Temple and Schur bounds for Cr₃Ni as a triangle with a dangling site

Sites 1, 2, 3 are Cr³⁺ (s = 3/2); site 4 is Ni²⁺ (s = 1). H = Σ J Sᵢ·Sⱼ over 4 bonds (model values, cm⁻¹):
J = 20 on 1–3, 2–3
J = 8 on 3–4
J = 6 on 1–2
Bound E(S), the lowest energy of total spin S, and find the ground state's spin.

Bounds are rounded outwards (lower ones down, upper ones up), and the terms of Schur's sum are rounded up. Errors and differences come from the printed numbers.

With S(…) summing spins, H is H₀ = 6 S₁·S₂ + 20 S(1,2)·S₃ plus V = 8 S₃·S₄. If S(1,2) and S(1,2,3) have spins a and b, H₀ has Kambe's levels ε = −7 a(a+1) + 10 b(b+1) − 60. Also 8 S₃·S₄ ≥ −8×1×(3/2 + 1) = −20.

By Weyl, a sector's nth level is at least its nth ε − 20; ρ is this bound for n = 2. Its first Kambe state has ⟨H⟩ = η ≥ E, where each bond of V adds J × projection factors × the dot product of the groups it joins. V's squared elements w to other states follow from 6j symbols, and only nonzero ones are listed. Temple gives E ≥ η − Σw/(ρ − η) if η < ρ. The Schur complement gives E ≥ L if L < ρ and Σ w/(ε − 20 − L) ≤ η − L.

S = 5/2, 9 multiplets: (a, b) = (3, 3/2) at ε = −106.5, (2, 3/2) at −64.5, (3, 5/2) at −56.5, (1, 3/2) at −36.5, …
  η = −106.5 + 8×(−3/5)×(3/2) = −113.7, and ρ = −84.5.
  To (3, 5/2) at −56.5: w = 8²×56/25 = 143.36
  Temple: E ≥ −113.7 − 143.36/29.2 ≥ −118.61.
  Schur: L = −117.23 works, as 143.36/40.73 ≤ 3.52 ≤ 3.53.

S = 3/2, 9 multiplets: (a, b) = (3, 3/2) at ε = −106.5, (2, 1/2) at −94.5, (1, 1/2) at −66.5, (2, 3/2) at −64.5, …
  η = −106.5 + 8×(−3/5)×(−1) = −101.7, and ρ = −114.5.
  To (3, 5/2) at −56.5: w = 8²×36/25 = 92.16
  Temple fails, as η ≥ ρ.
  Schur: L = −114.51 works, as 92.16/38.01 ≤ 2.425 ≤ 12.81. Only L < ρ stops L from rising, although V doesn't couple the first state to the second.

S = 1/2, 6 multiplets: (a, b) = (3, 3/2) at ε = −106.5, (2, 1/2) at −94.5, (1, 1/2) at −66.5, (2, 3/2) at −64.5, …
  η = −106.5 + 8×(−3/5)×(−5/2) = −94.5, and ρ = −114.5.
  Every w vanishes, so η is a level, but only E ≥ ρ follows.

Diagonalization certifies −116.14607 ≤ E(5/2) ≤ −116.14606. Errors from that upper end, relative to η − E ≈ −113.7 + 116.14606 = 2.44606, with Schur and Ritz keeping the lowest Kambe states exactly:
  Weyl: ≥ −126.5 (423%)
  Temple: ≥ −118.61 (101%)
  1 to 2 states: ≥ −117.23 (44%), ≤ −113.7 (100%)
  3 to 5 states: ≥ −116.1495 (0.14%), ≤ −116.114 (1.3%)
  8 states: ≥ −116.14607 (<0.01%), ≤ −116.14606 (<0.01%)
Second-order perturbation theory, −113.7 − 143.36/50 ≈ −116.57, is too low by 17% of η − E.

For other spins Weyl gives E(7/2) ≥ −76.5 from (3, 5/2), E(9/2) ≥ −6.5 from (3, 7/2), E(11/2) ≥ 83.5 from (3, 9/2). So S = 5/2 is lowest, by between −114.51 + 116.14606 = 1.63606 and −101.7 + 116.14607 = 14.44607 cm⁻¹.